Certifying the spin gap of 1-phenylhexatriene in the Hubbard model

The molecule is C₁₂H₁₂, with the SMILES C=CC=CC=Cc1ccccc1. Its 12 carbons, numbered in that order, have one π orbital each, and the 12 bonds are 1–2–…–12 and 7–12. The Hamiltonian is H = −t Σ hᵢⱼ + U Σ nᵢ↑nᵢ↓, where hᵢⱼ = Σσ (c†ᵢσ cⱼσ + h.c.) hops along a bond. Here t = 1 and U = 3, so energies are in units of t.

For 12 π electrons in this finite lattice model, E(S) is the lowest energy with total spin S. Which spin lies lowest, and by how much?

Bounds are rounded outwards (lower ones down, upper ones up). Gaps and percentages come from the rounded numbers.

The Hückel levels are ±2.158, ±1.792, ±1.414, ±1 (twice) and ±0.366, so 12 free electrons close a shell below a gap of 0.732. Atom by atom, the frontier orbitals are (0.47, 0.17, −0.41, −0.32, 0.29, 0.43, −0.13, −0.24, 0.05, 0.26, 0.05, −0.24) at −0.366 and (0.47, −0.17, −0.41, 0.32, 0.29, −0.43, −0.13, 0.24, 0.05, −0.26, 0.05, 0.24) at 0.366. Atoms 1, 3, 5, 7, 9 and 11 form one sublattice, against six in the other, so Lieb's theorem gives S = 0, but not the size of the gap. The table has the first four of the seven possible spins.

S | multiplets | free electrons | E(S) ≤ (Lanczos vector)
0 | 226,512 | −15.46 | −8.504
1 | 382,239 | −14.73 | −8.083
2 | 196,625 | −12.73 | −7.016
3 | 44,044 | −10.73 | −5.742

The trial states suggest Δ = E(1) − E(0) ≈ 0.421, but a positive lower bound on Δ needs a lower bound on E(1) above −8.504. We minimize ⟨H⟩ over moments for which ⟨A†B⟩ is a positive semidefinite matrix, and verify the dual solution in interval arithmetic. The sector enters as ⟨A†Z⟩ = 0 for Z = Σnᵢ − 12 and the total Sᶻ − S and S⁺, which annihilate a multiplet's top state. Moments are averaged over particle–hole conjugation and the symmetry (8↔12, 9↔11). Rung 0 draws A and B from 1, cᵢσ, nᵢ, nᵢ↑nᵢ↓, cᵢ↑cᵢ↓ and the spins Sᵢ, and each later rung adds a family, all together with adjoints, spin-rotated images and i ↔ j.

rung | added | moments | seconds | E(0) ≥ | E(1) ≥ | Δ ≥ | Δ ≤
0 | – | 228 and 402 | 0.4 | −15.460 | −14.728 | −6.224 | 7.377
1 | nᵢ↓cᵢ↑ on the 12 atoms | 296 and 544 | 0.5 | −9.324 | −8.897 | −0.393 | 1.241
2 | Sᶻᵢcⱼ↑ + S⁻ᵢcⱼ↓ on the 12 bonds | 525 and 1031 | 1.9 | −8.876 | −8.465 | 0.039 | 0.793
3 | Sᶻᵢcₖ↑ + S⁻ᵢcₖ↓ on the 13 pairs i, k two bonds apart | 922 and 1857 | 6.6 | −8.734 | −8.367 | 0.137 | 0.651
4 | c†ⱼ↓cᵢ↑cᵢ↓ on the 12 bonds | 1401 and 2860 | 17 | −8.725 | −8.350 | 0.154 | 0.642
5 | nᵢcⱼ↑ on the 12 bonds | 1986 and 4095 | 43 | −8.646 | −8.270 | 0.234 | 0.563

Rung 2 is the first to prove Δ > 0, and the last bracket is 78% as wide as the expected gap. For the other spins, rung 1 without the condition on S⁺ gives E(S) ≥ −7.897 for all S ≥ 2. So the ground state is a singlet, and these bounds put every other spin at least 0.234 higher. The differences of each rung's two lower bounds, 0.427, 0.411, 0.367, 0.375 and 0.376 from rung 1 on, are only estimates. At rung 3, a rotation-invariant mixture with only ⟨S²⟩ ≥ 2 has 922 moments and gives E(1) ≥ −8.728, a loss of 0.361. Keeping Sᶻ = 1 but dropping the condition on S⁺ gives −8.368, a loss of 0.001.

Some uncertified moments at rung 5, beside the symmetry-averaged trial states', are:

moment | S = 0, optimum | S = 0, trial | S = 1, optimum | S = 1, trial
⟨Sᶻ₁⟩ | 0.000 | 0.000 | 0.268 | 0.304
⟨Sᶻ₂⟩ | 0.000 | 0.000 | −0.018 | −0.048
⟨Sᶻ₃⟩ | 0.000 | 0.000 | 0.166 | 0.204
⟨Sᶻ₄⟩ | 0.000 | 0.000 | 0.095 | 0.111
⟨Sᶻ₅⟩ | 0.000 | 0.000 | 0.051 | 0.031
⟨Sᶻ₆⟩ | 0.000 | 0.000 | 0.196 | 0.255
⟨Sᶻ₇⟩ | 0.000 | 0.000 | −0.010 | −0.047
⟨Sᶻ₈⟩ | 0.000 | 0.000 | 0.092 | 0.093
⟨h₁₂⟩ | 1.385 | 1.444 | 1.099 | 1.095
⟨h₂₃⟩ | 0.887 | 0.824 | 1.122 | 1.168
⟨h₃₄⟩ | 1.274 | 1.325 | 0.881 | 0.746
⟨h₄₅⟩ | 0.935 | 0.862 | 1.199 | 1.294
⟨h₅₆⟩ | 1.290 | 1.353 | 0.959 | 0.863
⟨h₆₇⟩ | 0.831 | 0.748 | 0.950 | 0.930
⟨h₇₈⟩ | 1.055 | 1.088 | 0.978 | 1.003
⟨h₈₉⟩ | 1.181 | 1.191 | 1.179 | 1.206
electrons per orbital at −1.000 | 1.827 | 1.836 | 1.779 | 1.816
electrons per orbital at −0.366 | 1.618 | 1.688 | 1.143 | 1.061
electrons per orbital at 0.366 | 0.382 | 0.312 | 0.857 | 0.939
electrons per orbital at 1.000 | 0.173 | 0.164 | 0.221 | 0.184

For other values of U the first rungs give these lower bounds on Δ.

U | E(0) ≤ | E(1) ≤ | difference | rung 1 | rung 2 | rung 3
1 | −12.684 | −12.077 | 0.607 | 0.425 | 0.518 | 0.541
2 | −10.366 | −9.859 | 0.507 | −0.014 | 0.268 | 0.323
4 | −7.063 | −6.715 | 0.348 | −0.647 | −0.132 | 0.009
8 | −3.992 | −3.807 | 0.185 | −0.810 | −0.310 | −0.104
16 | −2.074 | −1.980 | 0.094 | −0.521 | −0.215 | −0.052